Error bounds on the local spin of Be in HOBe

HOBe is linear, in the order H–O–Be along z. It has O–H = 0.95 Å and O–Be = 1.40 Å. Ĥ is the Coulomb Hamiltonian of 9 electrons (4 more are frozen) in 9 orbitals: 3σ² 4σ² 1π⁴ 5σ¹ of Hartree–Fock (ROHF) in cc-pVDZ, and the 4 virtual combinations closest to the ANO-RCC-MB space. Its rounded integrals define a finite-basis problem, not the continuum one. Energies are in mEh, with totals counted from E(ROHF) = −90.102 Eh. The spin-averaged Fock levels are 3σ −1306 (75% on O), 4σ −722 (74% on O), 1π −501 (92% on O), 5σ −111 (99% on Be), 2π 196 (92% on Be), 6σ 401 (52% on Be) and 7σ 714 (45% on H). Percentages are uncertified weights of orbitals on atoms and, below, of vectors in excitations i → a of the ROHF determinant (only the largest are listed).

ψ is the lowest of 2308 ²A₁ states (in C₂v), and A is the local spin of Be, S² of the electrons in its valence atomic orbitals. Operators are projected on these states. Atomic orbitals are the valence ANO-RCC-MB functions, projected on the active orbitals and Löwdin-orthogonalized. Enclose ⟨A⟩ in ψ from the means E, a and standard deviations σ, Δ of Ĥ, A in trial states φ: Ritz vectors in the Hartree–Fock determinant's Krylov spaces. A sharp floor under the second level may be used. Bounds are rounded outwards. Widths are taken from the printed bounds; other table entries, intermediate steps and diagnostics use unrounded values.

As an exception, ratios quoted in the text come from the printed numbers. Bounds on sin θ are rounded up, and the worst-case cos θ down.

On the ²A₁ states, verified factorizations give A₋ = 0 ≤ A ≤ A₊ = 6. The determinant's Δ² = 0.902² is 42% 1π → 2π, 14% 3σ → 6σ and 9.0% 4σ → 6σ, and its σ² = 328² is 20% 3σ 4σ → 6σ 7σ, 20% 4σ² → 7σ² and 16% 4σ 1π → 2π 7σ. The second ²A₁ level (92% 1π → 2π), rounded down, is β = 261. A verified Cholesky factorization of Ĥ − β plus a rank-one term proves that only ψ lies below it (this step needs the whole matrix, and is not timed below).

Write ψ = φ cos θ + χ sin θ, with χ ⊥ φ. Any admixture of levels above β adds to the spread of φ's energy, so (Temple, Eckart) tan θ ≤ σ/(β − E), which for Krylov 2 is 130.2/(261 + 46.7): at worst, sin θ = 0.390 and cos θ = 0.9208. If B ⪰ 0 has mean b in φ, Cauchy–Schwarz gives ⟨B⟩ ≥ ⟨ψ|B|φ⟩²/b ≥ (b cos θ − Δ sin θ)²/b for a positive bracket (Weinhold). Here a = 1.253 and Δ = 0.9223. For B = A the bracket is 1.253×0.9208 − 0.9223×0.390 = 0.794, so ⟨A⟩ ≥ 0.794²/1.253 ≈ 0.50. For B = 6 − A the bracket is 4.747×0.9208 − 0.9223×0.390 = 4.011, so ⟨A⟩ ≤ 6 − 4.011²/4.747 ≈ 2.7.

The same steps for each trial state, with the milliseconds taken to find it, give:
φ | dimension | ms | E | σ | a | Δ | sin θ ≤ | lower | upper
ROHF | 1 | <0.1 | 0.0 | 328 | 1.205 | 0.902 | 0.783 | A₋ | 4.92
Krylov 2 | 2 | 10 | −46.7 | 130 | 1.253 | 0.922 | 0.390 | 0.50 | 2.61
Krylov 4 | 4 | 20 | −53.9 | 66.8 | 1.293 | 0.940 | 0.208 | 0.88 | 1.88
Krylov 6 | 6 | 31 | −55.7 | 42.5 | 1.331 | 0.960 | 0.134 | 1.06 | 1.67
Krylov 8 | 8 | 41 | −56.5 | 23.4 | 1.361 | 0.976 | 0.0735 | 1.21 | 1.53
Krylov 12 | 12 | 63 | −56.8 | 5.34 | 1.378 | 0.982 | 0.0169 | 1.344 | 1.412
Krylov 16 | 16 | 86 | −56.8 | 1.57 | 1.381 | 0.983 | 0.00495 | 1.371 | 1.391
Krylov 24 | 24 | 130 | −56.8 | 0.0432 | 1.38137 | 0.983 | 0.000136 | 1.38110 | 1.38165

The ROHF value, 1.205121, is first excluded by Krylov 8, and Krylov 24 proves that correlation in this space raises ⟨A⟩ by 0.17597 to 0.17653. The width at Krylov 24 is 0.31% of 0.176, the distance from ROHF's 1.205 to the uncertified true 1.381.

Diagonalization (uncertified) gives E₀ = −56.77 and ⟨A⟩ = 1.381382, and locates the slack. For some of the trial states, the table compares the bound on sin θ that an exact E₀ would allow with the true value, and then shows what the error χ is made of and how much it changes ⟨A⟩:
φ | E − E₀ | Eckart's √((E − E₀)/(β − E₀)) | true sin θ | χ | cosine of χ and (A − a)φ | linear term, sin 2θ ⟨χ, Aφ⟩ | ⟨A⟩ − a
Krylov 2 | 10 | 0.18 | 0.12 | 59% singles | 0.54 | 0.12 | 0.13
Krylov 4 | 2.9 | 0.096 | 0.076 | 81% singles | 0.59 | 0.084 | 0.088
Krylov 6 | 1.1 | 0.058 | 0.045 | 90% singles | 0.57 | 0.049 | 0.050
Krylov 8 | 0.28 | 0.030 | 0.020 | 80% singles | 0.50 | 0.020 | 0.020
Krylov 12 | 0.014 | 0.0067 | 0.0047 | 82% singles | 0.40 | 0.0037 | 0.0037

At Krylov 4, the bound on sin θ is 2.7 times the truth: it allows for an error only 318 above E₀, while the root-mean-square excitation is 876.

With Krylov 24's sin θ ≤ 0.000136, other observables are bounded too:
observable | range | ROHF | a | Δ | lower | upper
dipole moment μ_z, Σqz over all charges q, about the centre of nuclear charge (in D) | [−50.1, 20.9] | −1.2409 | −1.7810 | 5.05 | −1.7824 | −1.7795
number of promoted electrons, the total occupation of the orbitals that ROHF leaves empty | [0, 8] | 0 | 0.07595 | 0.376 | 0.07584 | 0.07605

Varying O–Be, with new orbitals, Krylov 24 gives:
O–Be | β − E | σ | sin θ ≤ | range | a | Δ | lower | upper
1.20 Å | 392 | 0.0272 | 6.94×10⁻⁵ | [0, 6] | 1.42628 | 1.03 | 1.42613 | 1.42642
1.40 Å | 318 | 0.0432 | 0.000136 | [0, 6] | 1.38137 | 0.983 | 1.38110 | 1.38165
1.60 Å | 255 | 0.120 | 0.000471 | [0, 6] | 1.3340 | 0.936 | 1.3331 | 1.3349
1.90 Å | 178 | 0.490 | 0.00276 | [0, 6] | 1.2694 | 0.867 | 1.2645 | 1.2742
2.20 Å | 114 | 1.84 | 0.0162 | [0, 6] | 1.231 | 0.810 | 1.204 | 1.258

So ⟨A⟩ falls at each step from 1.20 Å to 2.20 Å.